Local energies for a lattice exciton on a graph of seven sites and ten bonds

The bonds ⟨ij⟩ are 1–2, 1–3, 2–3, 2–4, 3–4, 3–5, 3–6, 3–7, 5–7, 6–7. An electron hops with amplitude −t and a hole with −t′. They have energy U on the same site and V on bonded sites. Enclose the lowest eigenvalue E₀ for
  (a) t = 1; t′ = 1; U = −2; V = 0
  (b) t = 2; t′ = 2; U = −3; V = −2

Bounds are rounded outwards (lower ones down, upper ones up). Percentages come from the rounded numbers as printed.

(a) Let ψ depend on the particles' sites, in the order named. No off-diagonal element is positive, so by Perron–Frobenius some ground state is nonnegative and has every symmetry. Up to the site permutations (1 5 4 6)(2 7) and (1 4), the amplitudes (with their weights) are ψ₁ on [1,1] (4), ψ₂ on [1,2] (4), ψ₃ on [1,3] (4), ψ₄ on [1,4] (4), ψ₅ on [1,5] (8), ψ₆ on [1,7] (4), ψ₇ on [2,1] (4), ψ₈ on [2,2] (2), ψ₉ on [2,3] (2), ψ₁₀ on [2,5] (4), ψ₁₁ on [2,7] (2), ψ₁₂ on [3,1] (4), ψ₁₃ on [3,2] (2), ψ₁₄ on [3,3] (1). The weight w counts the configurations that share an amplitude. H is symmetric for the squared norm Σ wψ², and ⟨H⟩ = Σ wψ(Hψ)/Σ wψ². On the amplitudes, H acts as
  (Hψ)₁ = −2ψ₁ − ψ₂ − ψ₃ − ψ₇ − ψ₁₂
  (Hψ)₂ = −ψ₁ − ψ₃ − ψ₄ − ψ₈ − ψ₁₃
  (Hψ)₃ = −ψ₁ − ψ₂ − ψ₄ − 2ψ₅ − ψ₆ − ψ₉ − ψ₁₄
  (Hψ)₄ = −ψ₂ − ψ₃ − ψ₇ − ψ₁₂
  (Hψ)₅ = −ψ₃ − ψ₆ − ψ₁₀ − ψ₁₂
  (Hψ)₆ = −ψ₃ − 2ψ₅ − ψ₁₁ − ψ₁₃
  (Hψ)₇ = −ψ₁ − ψ₄ − ψ₈ − ψ₉ − ψ₁₂
  (Hψ)₈ = −2ψ₂ − 2ψ₇ − 2ψ₈ − ψ₉ − ψ₁₃
  (Hψ)₉ = −2ψ₃ − 2ψ₇ − ψ₈ − 2ψ₁₀ − ψ₁₁ − ψ₁₄
  (Hψ)₁₀ = −2ψ₅ − ψ₉ − ψ₁₁ − ψ₁₂
  (Hψ)₁₁ = −2ψ₆ − ψ₉ − 2ψ₁₀ − ψ₁₃
  (Hψ)₁₂ = −ψ₁ − ψ₄ − 2ψ₅ − ψ₇ − ψ₁₀ − ψ₁₃ − ψ₁₄
  (Hψ)₁₃ = −2ψ₂ − 2ψ₆ − ψ₈ − ψ₁₁ − 2ψ₁₂ − ψ₁₄
  (Hψ)₁₄ = −4ψ₃ − 2ψ₉ − 4ψ₁₂ − 2ψ₁₃ − 2ψ₁₄
The row sums are −6, −5, −8, −4, −4, −5, −5, −8, −9, −5, −6, −8, −9, −14, so E₀ ≥ −14 (Gershgorin).

For any positive ψ, the lowest level is a weighted average of the entry-by-entry ratios Hψ/ψ, as the overlap of ψ with that nonnegative ground state shows. So the least ratio is a lower bound (Barta), while ⟨H⟩ is an upper bound. ψ = (1, 1, 2, 1, 1, 1, 1, 2, 2, 1, 1, 2, 2, 4) gives Hψ = (−8, −8, −12, −6, −6, −7, −8, −12, −15, −7, −8, −12, −15, −32), with ratios −8, −8, −6, −6, −6, −7, −8, −6, −7.5, −7, −8, −6, −7.5, −8. The least gives E₀ ≥ −8, and ⟨H⟩ = (−32 − 32 − 96 − 24 − 48 − 28 − 32 − 48 − 60 − 28 − 16 − 96 − 60 − 128)/(4 + 4 + 16 + 4 + 8 + 4 + 4 + 8 + 8 + 4 + 2 + 16 + 8 + 16) = −364/53 ≤ −6.8679.

ψ = (5, 5, 8, 4, 4, 5, 5, 8, 10, 5, 6, 8, 10, 20) gives Hψ = (−36, −35, −57, −26, −26, −32, −35, −56, −70, −32, −40, −57, −70, −144), with ratios of about −7.2, −7, −7.125, −6.5, −6.5, −6.4, −7, −7, −7, −6.4, −6.67, −7.125, −7, −7.2. The least gives E₀ ≥ −36/5 = −7.2, and ⟨H⟩ = (−720 − 700 − 1824 − 416 − 832 − 640 − 700 − 896 − 1400 − 640 − 480 − 1824 − 1400 − 2880)/(100 + 100 + 256 + 64 + 128 + 100 + 100 + 128 + 200 + 100 + 72 + 256 + 200 + 400) = −202/29 ≤ −6.9655.

Hence −7.2 ≤ E₀ ≤ −6.9655, a gap of 4.7% of the trial energy's depth below the best unsymmetrized configuration (at −2). Numerically (uncertified) E₀ ≈ −6.9799, so the lower bound has 94% of the slack.

(b) Now
  (Hψ)₁ = −3ψ₁ − 2ψ₂ − 2ψ₃ − 2ψ₇ − 2ψ₁₂
  (Hψ)₂ = −2ψ₁ − 2ψ₂ − 2ψ₃ − 2ψ₄ − 2ψ₈ − 2ψ₁₃
  (Hψ)₃ = −2ψ₁ − 2ψ₂ − 2ψ₃ − 2ψ₄ − 4ψ₅ − 2ψ₆ − 2ψ₉ − 2ψ₁₄
  (Hψ)₄ = −2ψ₂ − 2ψ₃ − 2ψ₇ − 2ψ₁₂
  (Hψ)₅ = −2ψ₃ − 2ψ₆ − 2ψ₁₀ − 2ψ₁₂
  (Hψ)₆ = −2ψ₃ − 4ψ₅ − 2ψ₁₁ − 2ψ₁₃
  (Hψ)₇ = −2ψ₁ − 2ψ₄ − 2ψ₇ − 2ψ₈ − 2ψ₉ − 2ψ₁₂
  (Hψ)₈ = −4ψ₂ − 4ψ₇ − 3ψ₈ − 2ψ₉ − 2ψ₁₃
  (Hψ)₉ = −4ψ₃ − 4ψ₇ − 2ψ₈ − 2ψ₉ − 4ψ₁₀ − 2ψ₁₁ − 2ψ₁₄
  (Hψ)₁₀ = −4ψ₅ − 2ψ₉ − 2ψ₁₁ − 2ψ₁₂
  (Hψ)₁₁ = −4ψ₆ − 2ψ₉ − 4ψ₁₀ − 2ψ₁₃
  (Hψ)₁₂ = −2ψ₁ − 2ψ₄ − 4ψ₅ − 2ψ₇ − 2ψ₁₀ − 2ψ₁₂ − 2ψ₁₃ − 2ψ₁₄
  (Hψ)₁₃ = −4ψ₂ − 4ψ₆ − 2ψ₈ − 2ψ₁₁ − 4ψ₁₂ − 2ψ₁₃ − 2ψ₁₄
  (Hψ)₁₄ = −8ψ₃ − 4ψ₉ − 8ψ₁₂ − 4ψ₁₃ − 3ψ₁₄
The row sums are −11, −12, −18, −8, −8, −10, −12, −15, −20, −10, −12, −18, −20, −27, so E₀ ≥ −27.

ψ = (2, 2, 3, 2, 2, 2, 2, 3, 4, 2, 2, 3, 4, 6) gives Hψ = (−26, −32, −50, −20, −20, −26, −32, −41, −58, −26, −32, −50, −58, −98), with ratios of about −13, −16, −16.67, −10, −10, −13, −16, −13.67, −14.5, −13, −16, −16.67, −14.5, −16.33. The least gives E₀ ≥ −50/3 ≥ −16.6667, and ⟨H⟩ = (−208 − 256 − 600 − 160 − 320 − 208 − 256 − 246 − 464 − 208 − 128 − 600 − 464 − 588)/(16 + 16 + 36 + 16 + 32 + 16 + 16 + 18 + 32 + 16 + 8 + 36 + 32 + 36) = −2353/163 ≤ −14.4355.

ψ = (5, 6, 9, 4, 4, 5, 6, 8, 11, 5, 6, 9, 11, 19) gives Hψ = (−75, −86, −134, −60, −56, −68, −86, −116, −168, −68, −84, −134, −168, −289), with ratios of about −15, −14.33, −14.89, −15, −14, −13.6, −14.33, −14.5, −15.27, −13.6, −14, −14.89, −15.27, −15.21. The least gives E₀ ≥ −168/11 ≥ −15.2728, and ⟨H⟩ = (−1500 − 2064 − 4824 − 960 − 1792 − 1360 − 2064 − 1856 − 3696 − 1360 − 1008 − 4824 − 3696 − 5491)/(100 + 144 + 324 + 64 + 128 + 100 + 144 + 128 + 242 + 100 + 72 + 324 + 242 + 361) ≤ −14.7573.

Hence −15.2728 ≤ E₀ ≤ −14.7573, a gap of 4.4% of the trial energy's depth below the best unsymmetrized configuration (at −3). Numerically E₀ ≈ −14.7804, so the lower bound has 96% of the slack.